Three-photon Rabi model: can a converged truncation be trusted?

A doublet (σz = ±1, σ₊ = σ₋† = |↑⟩⟨↓|) couples to an untruncated oscillator a. In units of a's quantum,
H = a†a + σz + 0.05(a³ + a†³)(σ₊ + σ₋).
Among the states that H connects to |0,↓⟩ (no quanta), the lowest level seems to settle when a few are kept. Is that plateau the sector's ground energy?

Bounds are rounded outwards (lower ones down, upper ones up).

a³σ₊ annihilates |0,↓⟩, and a†³σ₊ and a†³σ₋ alternately generate |0,↓⟩, |3,↑⟩, |6,↓⟩, |9,↑⟩, |12,↓⟩, …. In this chain d(n) = ⟨n|H|n⟩ and β(n) = ⟨n−1|H|n⟩², counting sites from 0.
|6j,↓⟩: d(2j) = 6j − 1, β(2j) = 0.0025(6j)(6j−1)(6j−2).
|6j+3,↑⟩: d(2j+1) = (6j+3) + 1 = 6j + 4, β(2j+1) = 0.0025(6j+3)(6j+2)(6j+1).
Thus d = −1, 4, 5, 10, 11, 16, 17, 22, … and β = 0, 0.015, 0.3, 1.26, 3.3, 6.825, 12.24, 19.95, ….

Cut after sites 1, 2, 3, 4, 6 and 8, the chain gives the upper bounds −1.00299820, −1.00302843, −1.00302902, −1.00302904, −1.00302904 and −1.00302904.

Further along, a flat wave of alternating sign has about this energy:
n | (d(n) + d(n+1))/2 | β(n+1) | β(n+2) | mean d minus both √β
2 | 7.5 | 1.26 | 3.3 | 4.56
4 | 13.5 | 6.825 | 12.24 | 7.39
10 | 31.5 | 81.84 | 107.1 | 12.1
20 | 61.5 | 595.665 | 686.4 | 10.9
40 | 121.5 | 4539.315 | 4882.5 | −15.7
100 | 301.5 | 68858.265 | 70930.8 | −227
200 | 601.5 | 545416.515 | 553611.3 | −881
400 | 1201.5 | 4341633.015 | 4374222.3 | −2974

Far out, d grows as 6j and √β as √0.54·j^(3/2). Put the amplitudes 1, −1, … on the 2 sites from n = 2j, which have one link between them. The energy is (Σd − 2Σ√β)/2:
j | Σd | Σ√β ≥ | energy ≤
10 | 123 | 24.4 | 37.1
50 | 603 | 262.4 | 39.1
100 | 1203 | 738.52 | −137.0
200 | 2403 | 2083.65 | −882.1
1000 | 12003 | 23249.51 | −17248.0
Its leading term is (0 − 2·√0.54/2)j^(3/2) ≈ −0.735j^(3/2), which tends to −∞. So H has no lower bound in this sector, and −1.00302904 is not a ground-state energy.

Longer cuts give −1.00302904 after site 30, −18.71 after site 50 and −184 after site 100.